Ground-state energy of a 2:1 mixture of point ions with Z = 1 and 2 in 2 dimensions

Classical point ions of the species P and Q, with charges Z = 1 and 2, fill a plane in the proportions 2:1. The pair energy is Z_i Z_j/r. A rigid background of charge density −1 neutralizes them, so a formula unit takes the area 4. Bound E₀, the infimum of the energy per formula unit P₂Q over all periodic arrangements, with any cell.

Bounds are rounded outwards (lower ones down, upper ones up). Gaps and other differences come from the printed bounds.

Write 1/r = ∫ exp(−τr²) dτ/√(πτ). Each Gaussian is nonnegative and so is its transform, so it contributes at least the larger of 0 and ½[4π/τ − 6], from the mean density and ΣZ² = 6, before the background removes the first term. They cross at τ = (2/3)π. Integrating gives Onsager's smearing bound, E₀ ≥ −2 × 6 × √(2/3) ≥ −9.798.

Neutral crystals can coexist as thick slabs, and their energies add. The table gives Ewald energies per particle. It has the pure crystals and the best compounds tried (overall or for this composition), whose free parameters are tuned within a range.
formula | structure type | if unmixed | change | value, at most
P | triangular | – | – | −1.960515
Q | triangular | – | – | −5.545176
PQ₂ | double rows (b/a = 4.32) | −4.350289 | 0.0026 | −4.347690
P₂Q | centred honeycomb | −3.155402 | −0.0011 | −3.156513
P₂Q | double rows (b/a = 2) | −3.155402 | −0.00011 | −3.155513
P₂Q | snub square | −3.155402 | 0.067 | −3.088759
P₄Q | squares in squares | −2.677447 | −0.00063 | −2.678081
The lowest combination with the right composition is P₂Q, with E ≤ −9.4695. Here P₂Q is p6mm with a = 2.149, Q at (0, 0), P at (1/3, 2/3).

More generally, replace each pair energy by a smooth h_ij(r) that is no larger. If the matrix of Fourier transforms ĥ_ij(k) is positive semidefinite, the sum of h over all pairs and self-pairs is a sum of squares over k, so keeping k = 0 alone gives E₀ ≥ [Σ n_i n_j ∫(h_ij − v_ij)/4 − Σ n_i h_ii(0)]/2, where n = 2, 1 and v_ij is the true pair energy. A semidefinite program takes h_ij as a Gaussian-smoothed pair energy plus a polynomial in r² times a Gaussian, and interval arithmetic verifies it. Its dual is the relaxed optimum, a set of neighbour shells (uncertified, and counted only above 0.02 neighbours) that no crystal need have. The table has the nearest shell of each kind of pair. Gaps are relative to the size of the upper bound.
method | P around P | Q around P | Q around Q | lower bound | gap | seconds (per Gaussian width)
Gaussians | – | – | – | −9.798 | 3.5% | –
degree 3 | 3.3 at 1.10 | 3.42 at 1.35 | – | −9.5075 | 0.40% | 0.3
degree 7 | 2.31 at 1.10 | 3.2 at 1.29 | 0.73 at 1.51 | −9.4874 | 0.19% | 0.5
degree 15 | 2.3 at 1.10 | 3.17 at 1.29 | 0.74 at 1.51 | −9.4865 | 0.18% | 0.7
degree 25 | 2.3 at 1.10 | 3.17 at 1.29 | 0.73 at 1.51 | −9.4865 | 0.18% | 1.6
So −9.4865 ≤ E₀ ≤ −9.4695. For comparison, P₂Q has 3 P around P at 1.24, 3 Q around P at 1.24 and 6 Q around Q at 2.15.

Do the species mix? For one species with Z = 1 at density 1, the same method proves an energy ε of at least −1.9605158 per particle. By scaling, a fully separated state, whatever its crystals, has E ≥ Σ n Z^(3/2) ε ≥ −9.4663, and the pure crystals above give E ≤ −9.4662. The combination above is lower, so mixing saves between 0.0032 and 0.0203 per formula unit.